A particle in a polyomino of 16 squares with two partitions

· A B C ·
D E F G H
I J K L ·
M N O P ·

A to P are unit squares. Walls of zero thickness stand between K and O and between M and N. Bound the lowest eigenvalue λ of the continuum −∇² in the lettered region, with ψ = 0 on its walls. Is the five-point finite-difference eigenvalue a bound here?

Bounds are rounded outwards (lower ones down, upper ones up). Gaps and percentages come from the printed bounds.

Enlarging the region lowers λ, so the enclosing 5×4 box gives λ ≥ π²(1/25 + 1/16) ≥ 1.011. Rounding it into a disc of the same area 16 also lowers it (Faber–Krahn), so λ ≥ 2.4048²π/16 ≥ 1.135. Along a wall-to-wall chord of length ℓ, the kinetic energy is at least π²/ℓ² per unit probability. Summed over the axis-parallel chords through a point, 1/ℓ² is 1/25 + 1/16 = 41/400 in E and G; 1/16 + 1/16 = 1/8 in J and L; 1/25 + 1/9 = 34/225 in D and F; 1/16 + 1/9 = 25/144 in A, C, I, K, N and P; 1/9 + 1/9 = 2/9 in B; 1/25 + 1 = 26/25 in H; and no less in M and O. So λ ≥ 41π²/400 ≥ 1.011.

The inscribed 3×3 rectangle ABCEFGJKL gives λ ≤ 2π²/9 ≤ 2.194. A better trial state mixes the normalized ground states of two rectangles, each extended by zero: u₁ on ABCEFGJKL (3×3, level 2.194) and u₂ on DEFGIJKL (4×2, level 3.085). Where they overlap, (∫uᵢuⱼ, ∫∇uᵢ·∇uⱼ) is (0.722, 1.24) for u₁u₂. These are rounded to the safe side, and ψ = 10u₁ + 3u₂ has ∫ψ² ≥ 152.32 and ∫|∇ψ|² ≤ 321.565, so λ ≤ 2.112.

Hersch's method gives each shared edge its own number p, and adds p∫ψ² over that edge to the energy on one side and −p∫ψ² on the other, which changes nothing in total. Each square then separates into intervals with these Robin coefficients at their ends (∞ at walls), and λ is at least the lowest square's level. The table gives each interval's two coefficients and its ground state, with rounded constants and coordinates measured within the square, and adds up the exact levels, each rounded down.

square | x ends: ground state | y ends: ground state | level ≥
A | (∞, −0.26): sin(1.39x) | (−1.07, ∞): sinh(0.461(1−y)) | 1.918 − 0.213 = 1.705
B | (0.26, 0.53): cos(0.852x − 0.30) | (−0.66, ∞): sin(0.976(1−y)) | 0.726 + 0.953 = 1.679
C | (−0.53, ∞): sin(1.13(1−x)) | (−0.86, ∞): sin(0.639(1−y)) | 1.284 + 0.408 = 1.692
D | (∞, −1.3): sinh(0.978x) | (0.09, ∞): sin(1.63(1−y)) | −0.956 + 2.644 = 1.688
E | (1.3, −0.2): sin(0.780x + 0.54) | (0.25, 1.07): cos(1.04y − 0.24) | 0.607 + 1.076 = 1.683
F | (0.2, 0.61): cos(0.852x − 0.23) | (0.39, 0.66): cos(0.975y − 0.38) | 0.725 + 0.951 = 1.676
G | (−0.61, 2.88): sin(0.538(1−x) + 0.18) | (0.72, 0.86): cos(1.18y − 0.55) | 0.289 + 1.389 = 1.678
H | (−2.88, ∞): sinh(2.86(1−x)) | (∞, ∞): sin(πy) | −8.187 + 9.869 = 1.682
I | (∞, −0.85): sin(0.661x) | (2.88, −0.09): sin(1.12y + 0.37) | 0.436 + 1.253 = 1.689
J | (0.85, 0.2): cos(0.943x − 0.73) | (2.1, −0.25): sin(0.895y + 0.40) | 0.888 + 0.801 = 1.689
K | (−0.2, 0.32): cos(0.232x + 0.71) | (∞, −0.39): sin(1.27y) | 0.053 + 1.622 = 1.675
L | (−0.32, ∞): sin(1.34(1−x)) | (2.02, −0.72): sinh(0.329y + 0.16) | 1.783 − 0.108 = 1.675
M | (∞, ∞): sin(πx) | (∞, −2.88): sinh(2.86y) | 9.869 − 8.187 = 1.682
N | (∞, 2.7): sin(2.41x) | (∞, −2.1): sinh(2.03y) | 5.819 − 4.116 = 1.703
O | (−2.7, −2.26): cosh(2.86(1−x) − 1.1) | (∞, ∞): sin(πy) | −8.164 + 9.869 = 1.705
P | (2.26, ∞): sin(2.34(1−x)) | (∞, −2.02): sinh(1.94y) | 5.470 − 3.756 = 1.714

Hence λ ≥ 1.675, set by K and L. Subdividing tightens this. Each row below uses the optimal p on its grid for the lower bound, and Rayleigh–Ritz with piecewise biquadratic functions for the upper one. Graded parts grow as 1:3:5:… from both ends.

parts per side | numbers p | functions | lower | upper | gap/upper | time
1 | 21 | 42 | 1.682 | 1.839 | 8.5% | 10 ms
2 equal | 106 | 212 | 1.723 | 1.820 | 5.3% | 30 ms
4 equal | 468 | 936 | 1.760 | 1.810 | 2.8% | 50 ms
8 equal | 1960 | 3920 | 1.780 | 1.805 | 1.4% | 0.4 s
8 graded | 1960 | 3920 | 1.791 | 1.802 | 0.61% | 0.2 s
16 graded | 8016 | 16032 | 1.7978 | 1.8012 | 0.19% | 1.2 s

The certificate's 1.675 closes 81% of the gap between Faber–Krahn's 1.135 and the upper bound 1.8012.

On a box, the five-point Laplacian always underestimates λ. On this region it gives, in floating point:

spacing | inner points | eigenvalue | verdict
1/2 | 42 | 1.8795 | too high
1/3 | 111 | 1.8609 | too high
1/4 | 212 | 1.8479 | too high
1/6 | 510 | 1.8328 | too high
1/8 | 936 | 1.8248 | too high
1/12 | 2172 | 1.8167 | too high
1/16 | 3920 | 1.8126 | too high
1/24 | 8952 | 1.8085 | too high

So it is not a lower bound here.